Quantum Max Cut on a sawtooth ring of 6 triangles, with weights

On 12 qubits, hᵢⱼ = (1 − SWAPᵢⱼ)/2 projects on a singlet. Bound the top eigenvalue λ of Σ w hᵢⱼ over the 18 edges:
w = 3 on 1–3, 1–11, 3–5, 5–7, 7–9, 9–11
w = 2 on 1–2, 1–12, 2–3, 3–4, 4–5, 5–6, 6–7, 7–8, 8–9, 9–10, 10–11, 11–12

Bounds are rounded outwards (lower ones down, upper ones up). Percentages come from the printed bounds, and the share of λ that the matching achieves is rounded down.

Any state's score bounds λ from below. A maximum cut, {1,2,4,5,6,8,9,10,12} | {3,7,11}, misses 1–2, 1–12, 4–5, 5–6, 8–9, 9–10, and scores 30/2 as a product state. Singlets on the matching 1–12, 2–3, 4–5, 6–7, 8–9, 10–11 leave 1/4 on the other edges, and score 12 + 30/4 = 19.5.

From above, a star of d edges has Σh ≤ (d+1)/2, so the positive parts of 2⟨h⟩ − 1 form a fractional matching. Its dual, yᵢ + yⱼ ≥ w with y = 3/2 on {1,3,5,7,9,11} and 1/2 on {2,4,6,8,10,12}, gives λ ≤ (42 + 12)/2 = 27.

Squares of Hermitian operators are nonnegative, and expand by h² = h and {hᵢⱼ, hᵢₖ} = (hᵢⱼ + hᵢₖ − hⱼₖ)/2. Images are under the 12 symmetries generated by (2 12)(3 11)(4 10)(5 9)(6 8) and (1 3)(4 12)(5 11)(6 10)(7 9).
  (5 − (h₁,₂ + h₁,₁₂) − 3(h₁,₃ + h₁,₁₁))² = 25 − 5.5(h₁,₂ + h₁,₁₂) − 13.5(h₁,₃ + h₁,₁₁) − 1.5(h₂,₃ + h₂,₁₁ + h₃,₁₂ + h₁₁,₁₂) − 0.5h₂,₁₂ − 4.5h₃,₁₁, weight 2, 6 images
  (3 − 2(h₁,₂ + h₁,₃ + h₂,₃))² = 9 − 6(h₁,₂ + h₁,₃ + h₂,₃), weight 11, 6 images
The weighted sum is ≥ 0, with constant 6×2×25 + 6×11×9 = 894. Dropping non-edges, each coefficient of −h should reach 40w:
  12 edges like 1–2: 2×5.5 + 2×1.5 + 11×6 = 80
  1–3, 1–11, 3–5, 5–7, 7–9, 9–11: 2×2×13.5 + 11×6 = 120
So λ ≤ 894/40 = 22.35.

Diagonalization certifies 20.4063 ≤ λ ≤ 20.4064. Measured from the lower end, the stars are 32% off and these squares 9.5%. At level k of a hierarchy, a semidefinite program finds the best sum of squares of degree-k polynomials in Paulis or swaps:
  Pauli level 1 (9 moments): λ ≤ 27.0001, 32% off
  swap level 1 (154 moments): λ ≤ 21.4929, 5.3% off
  Pauli level 2 (154 moments, 0.2 s): λ ≤ 21.0479, 3.1% off
  swap level 1 plus products of two edges (540 moments, 0.6 s): λ ≤ 20.5517, 0.71% off

Uncertified ⟨h⟩ at swap level 1 (in brackets, the top eigenstate), for one edge of each symmetry class: 0.43 (0.48) on 1–2, 0.62 (0.49) on 1–3.

Total spin 6 scores 0. For each lower total spin S, the top eigenvalue, and its bound from swap level 1 with ⟨hS²⟩ = S(S+1)⟨h⟩ imposed:
  S = 5, irrep [11,1], dimension 12 − 1 = 11: 8; bound 8.001
  S = 4, irrep [10,2], dimension 66 − 12 = 54: 14.946; bound 15.287
  S = 3, irrep [9,3], dimension 220 − 66 = 154: 19.308; bound 19.789
  S = 2, irrep [8,4], dimension 495 − 220 = 275: 20.115; bound 21.456
  S = 1, irrep [7,5], dimension 792 − 495 = 297: 20.403; bound 21.492
  S = 0, irrep [6,6], dimension 924 − 792 = 132: 20.406; bound 21.469
Only S = 0, 1 and 2 have bounds reaching λ.

By the printed squares alone, the matching achieves 19.5/22.35 ≥ 87.2% of λ.